Particular solutions in a convex pentagon

The vertices are A(0, 0), B(6, 1), C(5, 3), D(2, 3) and E(0, 1), anticlockwise. Enclose the lowest eigenvalues of the continuum −∇² with hard walls.

Bounds are rounded outwards (lower ones down, upper ones up), and the relative error ε is rounded up.

In polar coordinates about a corner, with θ = 0 on the next side and continuous across the polygon, write [ν] = J_ν(1.46r) sin νθ. If ν is a multiple of 180°/angle, this vanishes on both adjacent sides. The sum u of the terms below solves −∇²u = 1.46²u exactly, and is fitted to be small on the walls. Every fit starts from an accurate finite-element estimate of the level.

corner | angle | terms | r, θ at (3, 1.8) | value there
A | 80.54° | −3.43[2.235] − 0.84[4.470] | 3.499, 21.5° | −0.568
B | 72.90° | 0.04[2.469] − 1.92[4.938] | 3.105, 48.5° | 0.356
C | 116.57° | 1.36[1.544] + 1.12[3.088] + 2.42[4.633] | 2.332, 31.0° | 0.951
D | 135° | 1[4/3] + 0.9[8/3] + 0.6[4] − 0.04[16/3] | 1.562, 84.8° | 0.328
E | 135° | −0.53[4/3] − 0.64[8/3] − 1.05[4] + 0.48[16/3] | 3.105, 104.9° | −0.066

side | u at its midpoint, corner by corner | proved bound on its size along the side
AB | −0.4492 − 0.0156 + 0.4631 = −0.0017 | 0.019
BC | 0.1307 − 0.0062 − 0.1218 = 0.0027 | 0.0056
CD | 0.77617 − 0.35692 − 0.41933 = −0.00008 | 0.019
DE | −1.312 + 0.519 + 0.783 = −0.010 | 0.024
EA | −0.0175 − 0.1386 + 0.1651 = 0.0090 | 0.012

On the disc of radius 1.2 about (3, 1.8), the angular mean of u is 1.001 J₀(1.46r), whose square integrates to 1.001²π×1.2²(J₀² + J₁²), with J₀ = 0.368 and J₁ = 0.580 at the rim. So ‖u‖ ≥ 1.46. Then ε = (wall maximum)√area/‖u‖ ≤ 0.024√12/1.46 ≤ 0.057, and Moler–Payne puts a level between 1.46²/(1 ± ε), in [2.01, 2.27]. It is λ₁, since finite elements prove λ₂ ≥ 3.51. Longer sums, with the wavenumber refitted, give:

terms | relative error ε | lower | upper | time
16 | 0.022 | 2.094 | 2.190 | 0.2 s
24 | 0.00046 | 2.1411 | 2.1432 | 0.2 s
32 | 7.2×10⁻⁵ | 2.14198 | 2.14230 | 0.3 s
40 | 8.9×10⁻⁶ | 2.142117 | 2.142157 | 0.4 s
48 | 1.8×10⁻⁶ | 2.1421331 | 2.1421409 | 0.3 s

With one corner left out and all 32 terms placed at the others, ε is 0.034 without D (ν = 4/3), 0.0098 without C (ν = 1.544), 0.0041 without E (ν = 4/3), 0.00063 without B (ν = 2.469) and 0.00023 without A (ν = 2.235).

Higher levels are enclosed in the same way, and numbered by finite-element bounds on their neighbours.

level | the one before ≤ | the next ≥ | ε, 48 terms | enclosure
2 | 2.15 | 5.29 | 4.8×10⁻⁶ | 3.548828 to 3.548863
3 | 3.55 | 7.09 | 1.6×10⁻⁵ | 5.35943 to 5.35961
4 | 5.36 | 7.44 | 3.9×10⁻⁶ | 7.221456 to 7.221513